A separable force with a repulsive part

(a) An s wave u(r), with u(0) = 0, has the energy ∫u′² − g(∫Au)² + h(∫Bu)², where A = e^(−r), B = e^(−3r), g = 8 and h = 100. Enclose its lowest energy E₀.
(b) As in (a), with g = 12.

Bounds are rounded outwards (lower ones down, upper ones up), and the test's values are rounded towards 1. Gaps and percentages come from the rounded numbers as printed.

(a) Dropping both positive terms, E₀ ≥ −g∫A² = −8(1/2) = −4. To keep the kinetic energy, let [·, ·] be the form of the inverse of κ² − d²/dr², so that [e^(−ar), e^(−br)] = 1/((a + b)(a + κ)(b + κ)). By Cauchy–Schwarz, E₀ ≥ −κ² exactly when g([A, A] − [A, B]²/(1/h + [B, B])) ≤ 1.

Without the repulsion, κ = 9/8 passes, as g[A, A] = 8(32/289) = 256/289 ≤ 1. So E₀ ≥ −81/64.

At κ = 13/25, [A, A] = 625/2888, [A, B] = 625/13376 and [B, B] = 625/46464. The test gives 8(625/2888 − (625/13376)²/(27241/1161600)) ≤ 0.987, so E₀ ≥ −169/625.

At κ = 1/2, [A, A] = 2/9, [A, B] = 1/21 and [B, B] = 2/147. The test gives 8(2/9 − (1/21)²/(347/14700)) ≥ 1.0092, so E₀ < −1/4.

So −0.2704 ≤ E₀ ≤ −0.2500, a gap of 7.9% of the binding energy. Numerically (uncertified) E₀ ≈ −0.25813. On the same scale the lower bounds −4.0000, −1.2657 and −0.2704 miss it by 1450%, 390% and 4.8%, and the upper by 3.1%.

(b) Dropping both positive terms, E₀ ≥ −g∫A² = −12(1/2) = −6.

Without the repulsion, κ = 3/2 passes, as g[A, A] = 12(2/25) = 24/25 ≤ 1. So E₀ ≥ −9/4.

At κ = 11/12, [A, A] = 72/529, [A, B] = 36/1081 and [B, B] = 24/2209. The test gives 12(72/529 − (36/1081)²/(4609/220900)) ≤ 0.9955, so E₀ ≥ −121/144.

At κ = 7/8, [A, A] = 32/225, [A, B] = 16/465 and [B, B] = 32/2883. The test gives 12(32/225 − (16/465)²/(6083/288300)) ≥ 1.033, so E₀ < −49/64.

So −0.841 ≤ E₀ ≤ −0.765, a gap of 9.1% of the binding energy. Numerically (uncertified) E₀ ≈ −0.8308. On the same scale the lower bounds −6.000, −2.250 and −0.841 miss it by 622%, 171% and 1.2%, and the upper by 7.9%.